18 spin-polarized electrons on Haldane's sphere at 2l = 28 with V₁ repulsion

N = 18 spin-polarized electrons share the 29 orbitals of one Landau level on a sphere, a finite shell with l = 14. That is one flux quantum above the value 2l = (3/2) N of the conjugate Laughlin ν = 2/3 state. With n_m the number of pairs of angular momentum 2l − m (m odd), and Haldane's pseudopotentials V_m as coefficients,
H = n₁.
Bound the ground-state energy E.

Bounds are rounded outwards (lower ones down, upper ones up), and the certificate's constant down. Gaps come from the printed numbers.

The 14 numbers n_m ≥ 0 sum to 153. Spread evenly over the pair states they give 20.73, the mean energy of all 3.5×10⁷ states. The occupations 01111100001111111100000111110 of the L_z orbitals give E ≤ 16.55. An unrestricted determinant (0.2 s) gives E ≤ 15.81. Gaps to the best upper bound are given as shares of the 4.92 gained below that mean.

Minimizing ⟨H⟩ over mean n_m, under conditions that every state obeys, bounds E from below. The rank-k density multipole has the square G_k = 18 + 2 Σ R_k(m) n_m ≥ 0, where the 6j symbol in R_k(m) = 29(−1)^m{14 14 28−m; 14 14 k} makes it a polynomial in x = (28 − m)(29 − m)/420 − 1: R₁ = x, R₂ = (420 x² + x − 140)/279. The eleven holes form h_m = n_m − (7/29) w_m ≥ 0 pairs in a channel of w_m states, so n₁ ≥ 385/29, n₃ ≥ 357/29, n₅ ≥ 329/29 and so on.
The G_k with k ≤ 3 leave the bound at the trivial 0.
With G₁, …, G₄ alone, the minimum 2.16 has n₁ ≈ 2.167, n₃ ≈ 58.88, n₁₁ ≈ 35.41, n₁₃ ≈ 40.42 and n₂₇ ≈ 16.12, where R₄ ≈ −0.214, −0.376, 0.133, −0.159, 0.952 and G₁ = G₂ = G₃ = G₄ = 0. Dually, with rounded multipliers, every V_m ≥ 0.1619 + 0.5910 R₁ + 0.8066 R₂ + 0.7439 R₃ + 0.3715 R₄, and Σ R_k n_m ≥ −9, so E ≥ 153·0.1619 − 9·2.5130 ≥ 2.15.
With G₁, …, G₅ alone, the minimum 7.11 has n₁ ≈ 7.1196, n₃ ≈ 46.85, n₉ ≈ 34.55, n₁₁ ≈ 28.70, n₁₉ ≈ 21.42 and n₂₁ ≈ 14.36, where R₅ ≈ −0.404, −0.065, −0.157, −0.349, 0.420, 0.233 and G₁ = G₂ = G₃ = G₄ = G₅ = 0. Dually, again with rounded multipliers, every V_m ≥ 0.2185 + 0.6250 R₁ + 0.8370 R₂ + 0.7823 R₃ + 0.4931 R₄ + 0.1869 R₅, so E ≥ 153·0.2185 − 9·2.9243 ≥ 7.11.
With G₁, …, G₆ alone, the minimum 7.37 has n₁ ≈ 7.376, n₃ ≈ 46.08, n₉ ≈ 41.06, n₁₁ ≈ 19.01, n₁₇ ≈ 8.53, n₁₉ ≈ 26.60 and n₂₇ ≈ 4.34, where R₆ ≈ −0.464, 0.245, −0.278, 0.045, −0.061, −0.366, 0.900 and G₁ = G₂ = G₃ = G₄ = G₅ = G₆ = 0.
With G₁, …, G₁₀ alone, the minimum 7.55 has n₁ ≈ 7.555, n₃ ≈ 45.29, n₇ ≈ 5.05, n₉ ≈ 34.06, n₁₁ ≈ 13.70, n₁₃ ≈ 14.76, n₁₉ ≈ 15.80, n₂₁ ≈ 16.03 and n₂₇ ≈ 0.757, where R₁₀ ≈ −0.142, −0.244, 0.006, −0.224, 0.216, 0.098, 0.324, 0.040, 0.738 and G₁ = G₂ = G₃ = G₄ = G₅ = G₆ = G₉ = G₁₀ = 0.
Each row gives the bound, and the multipole that its minimum violates most, both from unrounded n_m.
conditions | E ≥ | gap | worst multipole | time
G_k, k ≤ 3 | 0.00 | 321% | G₄ = −72 | 1 ms
G_k, k ≤ 4 | 2.16 | 277% | G₅ = −66 | 2 ms
G_k, k ≤ 5 | 7.11 | 177% | G₉ = −17 | 2 ms
G_k, k ≤ 6 | 7.37 | 172% | G₉ = −34 | 3 ms
G_k, k ≤ 8 | 7.37 | 172% | G₉ = −34 | 3 ms
G_k, k ≤ 10 | 7.55 | 168% | G₁₁ = −27 | 5 ms
G_k, k ≤ 12 | 8.35 | 152% | G₁₃ = −26 | 8 ms
G_k, k ≤ 16 | 9.67 | 125% | G₁₈ = −4.5 | 8 ms
G_k, k ≤ 20 | 9.68 | 125% | G₂₁ = −0.062 | 10 ms
G_k, k ≤ 28 | 9.68 | 125% | all ≥ 0 | 20 ms
all G_k, holes | 13.27 | 52% | all ≥ 0 | 0.4 s

A rounded certificate for the full linear program subtracts
h₁
from H, leaving the constant 13.27586 and pair energies ≥ 0.00000. So E ≥ 0 + 13.27586 ≥ 13.27. The best trial state's excess of 2.54 over that sits, by unrounded values, in h₁ (100%).

For cubic O, O†O + OO† has no three-body part, so it constrains the n_m too. Its positivity for O = a†a†a† (T1: 37 blocks up to 5×5, 60 ms) leaves the bound as it is. Adding O = a†a†a (T2: 41 blocks up to 14×14, 0.2 s) leaves the bound as it is. In all, 13.27 ≤ E ≤ 15.81.

The mean n_m for m ≤ 19 at each optimum, and the structure factor from all the unrounded n_m (uncertified):
m | x | spread evenly | linear program | best trial
1 | 0.80 | 20.73 | 13.28 | 15.81
3 | 0.55 | 19.22 | 25.64 | 21.44
5 | 0.31 | 17.71 | 21.70 | 20.17
7 | 0.10 | 16.20 | 10.38 | 15.32
9 | −0.10 | 14.70 | 9.41 | 13.22
11 | −0.27 | 13.19 | 19.84 | 13.28
13 | −0.43 | 11.68 | 18.07 | 13.19
15 | −0.57 | 10.17 | 6.52 | 11.50
17 | −0.69 | 8.67 | 5.55 | 8.84
19 | −0.79 | 7.16 | 4.59 | 6.56
G_k/18 for k = 1, …, 12, linear program: 0, 0.12, 0, 0.35, 0.11, 1.58, 1.38, 0, 0.40, 1.00, 0, 0.42.
Best trial: 0.04, 0.12, 0.22, 0.33, 0.57, 1.02, 0.53, 0.52, 0.51, 0.47, 0.42, 0.37.

Adding ⟨H⟩ ≤ 15.81 and extremizing each quantity proves that every ground state has 17.36 ≤ ⟨n₃⟩ ≤ 27.76, 3.26 ≤ ⟨G₆⟩ ≤ 31.97 and G₁ ≤ 10.3. As L(L + 1) = 210 G₁, its angular momentum is L ≤ 46, out of a possible 99.